Finite-size gap criteria for a qutrit chain with a matrix-product ground state

On an infinite chain with the states |0⟩, |1⟩, |2⟩, Ω has amplitudes ⋯A(s₁)A(s₂)⋯, where
A(0) = [[0,0,3], [0,0,0], [0,0,0]]
A(1) = [[0,0,0], [1,0,0], [0,3,0]]
A(2) = [[3,0,0], [0,−1,0], [0,0,1]]
In H = Σhᵢ, each h projects 3 adjacent sites on the kernel of their density matrix in Ω. Bound the bulk gap Δ.

All bounds are rounded outwards (lower ones down, upper ones up). The percentage width comes from the printed bounds.

The entries of A(s₁)A(s₂)A(s₃) give the 3-site states that occur in Ω:
(1,1): 9|011⟩ + 27|222⟩
(1,2): −9|012⟩ + 9|021⟩ + 27|201⟩
(1,3): 3|022⟩ + 9|202⟩ + 27|220⟩
(2,1): 9|122⟩ − 3|212⟩ + |221⟩
(2,2): 9|101⟩ − |222⟩
(2,3): 3|102⟩ + 9|120⟩ − 3|210⟩
(3,1): 9|112⟩ − 3|121⟩ + 3|211⟩
(3,2): 3|122⟩ − 3|212⟩ + 3|221⟩
(3,3): 9|110⟩ + |222⟩
They span 9 of 27 dimensions. Products of length 3 span all 3×3 matrices and 4 sites have exactly 9 zero-energy states. So on any longer stretch those differ only by their end indices, and Ω is the infinite chain's only one. The range of h is the orthogonal complement, spanned by these orthogonal vectors (squared norms in brackets):
φ₁ = |000⟩ (1); φ₂ = |001⟩ (1); φ₃ = |002⟩ (1); φ₄ = |010⟩ (1); φ₅ = |020⟩ (1); φ₆ = |100⟩ (1); φ₇ = |111⟩ (1); φ₈ = |200⟩ (1)
φ₉ = 27|011⟩ − |101⟩ + |110⟩ − 9|222⟩ (812)
φ₁₀ = |012⟩ + |021⟩ (2); φ₁₁ = 3|012⟩ − 3|021⟩ + 2|201⟩ (22)
φ₁₂ = 3|022⟩ − |202⟩ (10); φ₁₃ = 9|022⟩ + 27|202⟩ − 10|220⟩ (910)
φ₁₄ = |102⟩ + |210⟩ (2); φ₁₅ = 3|102⟩ − 2|120⟩ − 3|210⟩ (22)
φ₁₆ = |121⟩ + |211⟩ (2); φ₁₇ = 2|112⟩ + 3|121⟩ − 3|211⟩ (22)
φ₁₈ = |122⟩ + 4|212⟩ + 3|221⟩ (26)

H² is H plus anticommutators, and only those of overlapping terms can be negative. Projectors obey {h₁,h₂} ≥ −c(h₁ + h₂), where c² is the largest eigenvalue x < 1 of h₁h₂. Its distinct blocks with such an x above 0, with the inner products of the unnormalized vectors:
φ₂|1⟩, φ₄|1⟩, φ₉|0⟩, φ₁₂|2⟩, φ₁₃|2⟩ against |1⟩φ₄, |1⟩φ₆, |0⟩φ₉, |2⟩φ₁₂, |2⟩φ₁₃: [[0,0,27,0,0], [0,0,−1,0,0], [−1,1,27,0,90], [0,0,−27,−3,−9], [0,0,−81,91,−27]]; x = 0.0210
φ₃|2⟩, φ₅|2⟩, φ₁₂|0⟩, φ₁₃|0⟩ against |2⟩φ₅, |2⟩φ₈, |0⟩φ₁₂, |0⟩φ₁₃: [[0,0,3,9], [0,0,−1,27], [−1,0,0,−30], [27,−10,0,−90]]; (8281x − 81)(x − 1)³ = 0; x = 81/8281
φ₄|2⟩, φ₁₀|0⟩, φ₁₁|0⟩ against |2⟩φ₄, |0⟩φ₁₄, |0⟩φ₁₅: [[0,1,3], [0,1,−5], [2,−3,3]]; (121x − 16)(x − 1)² = 0; x = 16/121
φ₇|0⟩, φ₉|1⟩, φ₁₈|2⟩ against |0⟩φ₇, |1⟩φ₉, |2⟩φ₁₈: [[0,1,0], [27,−28,−27], [0,−9,16]]; x = 0.955
φ₉|2⟩, φ₁₀|1⟩, φ₁₁|1⟩, φ₁₄|1⟩, φ₁₅|1⟩, φ₁₆|0⟩, φ₁₇|0⟩ against |2⟩φ₉, |1⟩φ₁₀, |1⟩φ₁₁, |1⟩φ₁₄, |1⟩φ₁₅, |0⟩φ₁₆, |0⟩φ₁₇: [[81,−1,−3,1,3,0,54], [0,0,0,0,0,2,0], [54,0,0,0,0,0,18], [−1,1,−3,0,0,0,0], [3,3,−13,0,0,0,0], [1,0,0,1,−3,0,0], [−3,0,0,3,−13,0,0]]; x = 0.0101
φ₁₀|2⟩, φ₁₁|2⟩, φ₁₂|1⟩, φ₁₃|1⟩ against |2⟩φ₁₀, |2⟩φ₁₁, |0⟩φ₁₈: [[0,0,5], [2,6,−9], [−1,3,9], [27,−101,27]]; (143143x − 18754)(x − 1)² = 0; x = 0.131
φ₁₄|2⟩, φ₁₅|2⟩, φ₁₈|0⟩ against |1⟩φ₁₂, |1⟩φ₁₃, |2⟩φ₁₄, |2⟩φ₁₅: [[3,9,1,3], [11,−27,−3,−9], [0,−10,3,−17]]; (143143x − 84442)(x − 1)² = 0; x = 0.590
φ₁₆|2⟩, φ₁₇|2⟩, φ₁₈|1⟩ against |2⟩φ₁₆, |2⟩φ₁₇, |1⟩φ₁₈: [[0,2,4], [0,−6,14], [7,3,3]]; (x − 1)(81796x² − 64373x + 8281) = 0; x = 0.625
So c ≤ 0.978, and likewise 0.999 at distance 2: H² ≥ (1 − 2Σc)H has coefficient −2.954 and fails.

Finite-size criteria. Let εₘ be the least nonzero level of m consecutive terms. Here ε₆ ≥ 0.0699, so for weights wⱼ the translates of (Σwⱼhⱼ)² sum to at least ε₆(Σwⱼ)²H/6, by Cauchy–Schwarz. That sum counts the products of terms n apart with weight qₙ = Σwⱼwⱼ₊ₙ. Compared with q₂H², it lacks only products of commuting terms, which are ≥ 0, and h² = h and {h,h′} ≤ h² + h′² bound its excess.
Knabe's flat weights: w = (1, 1, 1, 1, 1, 1), q = (6, 5, 4, 3, 2, 1), so 4H² + 4H ≥ (6²/6)·0.0699H, which is empty unless ε₆ > 2/3.
Gosset and Mozgunov's j(m + 1 − j): w = (3, 5, 6, 6, 5, 3), q = (140, 126, 96, 61, 30, 9), so 96H² + 104H ≥ (28²/6)·0.0699H, which is empty unless ε₆ > 39/49.

The transfer map E(X) = ΣA(s)XA(s)ᵀ is [[9,0,9], [1,1,0], [0,9,1]] on X₁₁,X₂₂,X₃₃, [[−3,0], [3,−1]] on X₁₂,X₂₃ (likewise transposed) and 3 on X₁₃ (likewise transposed). From (x + 3)²(x + 1)²(x − 3)²(x − 10)(x² − x + 9) = 0 its top eigenvalue is λ = 10, with left eigenvector L = diag(1, 1, 1) and right R = diag(9, 1, 1). The next in modulus is 3, so the correlation length is 0.831.

Upper bound. Superpose, with phases zˣ = e^(ikx), the states in which site x has B in place of A, where B(0) = 0, B(1) = 2e₁₁ + e₂₂, B(2) = 0 in matrix units eᵢⱼ. A term of H feels only the copies with B under it, and each φ with N ≠ 0 contributes:
φ | N = ⟨φ|BAA + zABA + z²AAB⟩ | tr(N†LNR)/‖φ‖²
φ₇ | (3z+6z²)e₃₁ | 405 + 324 cos k
φ₉ | (−18+243z²)e₁₂ + (3+6z)e₂₃ | 29709/406 + (9/203) cos k − (2187/203) cos 2k
φ₁₄ | (6+18z)e₁₃ | 180 + 108 cos k
φ₁₅ | (−18−54z)e₁₃ | 1620/11 + (972/11) cos k
φ₁₆ | (−1−z+4z²)e₂₁ | 81 − 27 cos k − 36 cos 2k
φ₁₇ | (3+15z+24z²)e₂₁ + (−6z−18z²)e₃₂ | 3825/11 + (3753/11) cos k + (648/11) cos 2k
φ₁₈ | (18+72z+54z²)e₁₁ + (1+4z+3z²)e₂₂ | 2917 + (46672/13) cos k + (8751/13) cos 2k
The sum 4151.17 + 4424.74 cos k + 685.290 cos 2k, over λ³tr(LR) = 11000, is the energy per site: 0.03743 at k = π. Copies 0,1,2,3 sites apart overlap by 37/110, 9/550, −27/5500, 81/55000, and the Fourier sum of all overlaps is the squared norm per site, 223/770. So Δ ≤ 0.130. The single mode Σₓe^(ikx)(Oₓ − ⟨O⟩)Ω with O = |1⟩⟨2| and k = π gives 0.296. Optimizing B on 1, 2, 3, 4 sites (18, 54, 162, 486 parameters, 2 s) gives Δ ≤ 0.128, 0.106, 0.105, 0.104 at k = π.

The lower bounds from each length follow, but no length makes a finite-size criterion positive. A semidefinite program also finds a γ for which H² − γH splits into positive m-term pieces and positive distant products, so Δ ≥ γ.
m | largest matrix | εₘ ≥ | unknowns in the program | γ | seconds
3 | 31 | 0.0461 | 218 | fails (≈ −0.10) | 0.2
4 | 90 | 0.0605 | 2115 | 0.0549 | 5
5 | 252 | 0.0671 | – | not run | 0.3
6 | 728 | 0.0699 | – | not run | 3

So 0.0549 ≤ Δ ≤ 0.104, a width of 47% of the upper bound.